Ground state of 31 particles with the inverse-cube repulsion 1/r³ in a hard-walled ball

31 identical classical particles are confined to the ball ρ ≤ 1 in 3 dimensions. Each of the 465 pairs adds v = 1/r³, with r the straight-line distance. Enclose the lowest energy E₀ over all configurations.

Bounds, including the cost of any other n, are rounded outwards (lower ones down, upper ones up). Gaps come from the printed bounds.

The tangent in r² at r = 1.44 gives v ≥ 0.83724 − 0.24226r² (rounded outwards). All points lie in a ball of squared radius 1, so Σ_pairs r² ≤ 961, and E₀ ≥ 156.

The best of 600 numerical descents (point group D2), with its particles grouped by ρ, and with distances and energies from the unrounded positions:
particles | ρ | nearest r | Σv within
1 | 0 | 1 | 0
30 | 1 | 0.64 to 0.67 | 386.41
Pairs between rows add 30.00. The total, verified and rounded up, gives E₀ ≤ 416.5.

Let K(x, x′) = Σ_m K_m(ρ, ρ′) P_m(cos γ), with Legendre polynomials of the angle γ at the centre. If each K_m is a positive semidefinite form in a few functions of ρ, then Σ_ij K, with i = j included, is a sum of squares. Subtracting it and sharing the one-body terms among the pairs gives E₀ ≥ 465 min [v − 2K(x, x′) + W(x) + W(x′)] with W = −K(x, x)/30. With functions adapted to the trial configuration above, a semidefinite program picks K at sampled positions, and the minimum is then bounded rigorously on small cells that cover all positions. Its dual, the relaxed optimum, is a pair distribution that no configuration need have. The table gives its (uncertified) particle count and mean ρ in zones cut midway between the rows above, omitting zones with under 0.01 and merging neighbours whose means nearly coincide. Gaps are relative to 31a|v′(a)| = 358, with a = 0.638 the median nearest distance.
functions for m = 0, 1, … | relaxed optimum | lower bound | gap | seconds
3 1 1 1 | 0.02 at 0.24, 30.98 at 1 | 288 | 36% | 7.0
4 2 2 2 1 1 | 31 at 1 | 374.3 | 12% | 6.7
5 3 3 2 2 1 1 1 1 | 1 at ≈0, 30 at 1 | 411.7 | 1.3% | 7.5
6 4 3 3 3 2 2 1 1 1 1 0 1 | 1 at ≈0, 30 at 1 | 412.3 | 1.2% | 6.6
7 5 4 4 4 3 3 2 3 2 2 1 1 | 1 at ≈0, 30 at 1 | 412.4 | 1.1% | 5.4

A harmonic costs nothing on a thin shell where its own sum vanishes. On the trial's largest row, the unrounded angles give Σ_ij P_m(cos γ) = 0, 0.03, 0.02, 0.02, 0.14, 0.58, 0.08, 3.49, 59.98, 153.67, 23.94, 11.32 for m = 1 to 12. Of the best kernel's gap of 4.1 (with shares from unrounded values), 19% is the trial's Σ_ij K, led by m = 6 (6%) and m = 8 (5%). Passing from sampled positions to whole cells loses 5%, and the rest is pairs above the minimum.

The number n of particles with ρ < 0.5 is 1 in the trial and 1 in the best kernel's relaxed optimum. Once n is fixed, pairs with two, one or no particles there can have separate minima. For n = 1 a new kernel gives 30 × 0.8841 + 435 × 0.887 ≥ 412.3. One more kernel is made for n = 0 and one for n = 2 to 31 together (18 s in all), and each n takes the best bound from any kernel, the earlier ones included:
n | E, at least
0 | 416.9
1 | 412.4
2 | 417.8
3 | 425.0
4 to 31 | 433.0
Every ground state thus has n = 1, and any other n costs at least 0.4 more. In all, 412.4 ≤ E₀ ≤ 416.5, a gap of 1.1% against the tangent's 73%.